Anharmonic zero-point energy of singlet SiCl₂

In dimensionless normal coordinates q ∈ ℝ³, without rotational and Coriolis terms, model singlet SiCl₂ by H = Σωᵢ(pᵢ² + qᵢ²)/2 + V₃ + V₄ + 0.004Σqᵢ⁶, with pᵢ = −i∂ᵢ. In cm⁻¹, ω₁ = 501 (Si–Cl stretch), ω₂ = 494 (Si–Cl stretch) and ω₃ = 193 (bend), and

V₃ = −13q₁³ − 12q₁²q₃ − 57q₁q₂² − 4.4q₃³,
V₄ = 0.37q₁⁴ + 5.5q₁²q₂² − 0.54q₁²q₃² + 0.9q₂⁴ − 1.6q₂²q₃² + 0.21q₃⁴.

These are the leading terms, rounded, of a fit to B3LYP/def2-TZVPP gradients, and the sextic wall is added by hand. Bound the lowest eigenvalue E. All claims are about this model, not about experiment.

Bounds, including any figure marked "at least", are rounded outwards (lower ones down, upper ones up), and the threshold for t is rounded up. Widths and percentages come from the printed numbers.

The wall is needed. Without it, the potential along q = t(0, 1, 1) is 343.5t² − 4.4t³ − 0.49t⁴, negative beyond t = 22.4, so a wave packet moved out there has arbitrarily low energy.

The harmonic ground state has energy 594, plus ¾(0.37 + 0.9 + 0.21) + ¼(5.5 − 0.54 − 1.6) = 1.95 from V₄ and 0.0225 from the wall. So E ≤ 595.9725. At second order, V₃'s mean slopes lower this by 48²/1002 + 12.6²/386 = 2.711, and its three-quantum states by 0.685 (0.546 from q₁q₂²). The result, 592.577, is no bound.

For polynomials Wᵢ(q), ‖(∂ᵢ + Wᵢ)ψ‖² ≥ 0 says that pᵢ² ≥ ∂ᵢWᵢ − Wᵢ². So E ≥ L if the potential plus Σωᵢ(∂ᵢWᵢ − Wᵢ²)/2 − L is a sum of squares. A semidefinite program finds W and Gram matrices of sizes 13 and 7, which are then made exact and checked. The slack is the distance from L to the best upper bound, 592.601, relative to the 3.37 by which the harmonic state lies above that.

terms in Wᵢ | coefficients | L | slack | time
linear | 7 | 439.1 | 4550% | 100 ms
linear, and qᵢ², qᵢ³ | 12 | 536.3 | 1670% | 90 ms
any quadratic (without qᵢ³) | 17 | 585.1 | 223% | 100 ms
cubic in qᵢ and one other mode | 30 | 592.13 | 14% | 100 ms
any cubic | 33 | 592.13 | 14% | 100 ms

Ritz's method gives E ≤ 593.28 with up to 2 quanta (10 states), 592.603 with up to 4 quanta (35 states), 592.602 with up to 6 quanta (84 states) and 592.601 with up to 14 quanta (680 states).

The last certificate's largest terms are

W₁ ≈ 0.999q₁ − 0.066 − 0.033q₂² − 0.026q₁² − 0.014q₁q₃
W₂ ≈ q₂ − 0.082q₁q₂ + 0.007q₂q₃ + 0.002q₁²q₂ − 0.002q₂q₃²
W₃ ≈ 0.998q₃ − 0.033 − 0.026q₁² − 0.023q₃² − 0.019q₂²

To first order, −57q₁q₂² calls for 2·(−57)/1489 = −0.077 as the coefficient of q₁q₂ in W₂; the optimum has −0.082. The dual program is a relaxation: it minimizes the energy over moments of q that obey just these inequalities. The next table gives the fall in L when one Wᵢ alone is kept linear, and uncertified moments for linear W / cubic W / the best Ritz state.

mode | loss | ⟨q⟩ | ⟨q²⟩ | ⟨q⁴⟩
1 (501) | 39 | 0.040 / 0.096 / 0.096 | 0.670 / 0.513 / 0.512 | 24.27 / 0.64 / 0.79
2 (494) | 34 | 0 | 0.675 / 0.504 / 0.504 | 34.69 / 0.56 / 0.76
3 (193) | 7.3 | 0.092 / 0.067 / 0.067 | 1.026 / 0.509 / 0.509 | 69.81 / 0.77 / 0.78

Of the first row's slack, the second row (one-mode terms) removes 63%, and the fourth (those and pairs of modes) 99.69%. For this model of singlet SiCl₂, 592.13 ≤ E ≤ 592.601, a width of 0.079% of E. The harmonic value 594 is too high by at least 1.3, and the second-order one is not excluded. With the wall raised from 0.004, the same methods give [592.38, 592.65] (width 0.27) at 0.012 and [592.62, 592.82] (width 0.20) at 0.04.

Gaps and ratios use the printed bounds unless stated. Intermediate decimals and uncertified values are each rounded from full precision. The final lower bound is the row 'any cubic', and needs its whole certificate, not just the terms printed.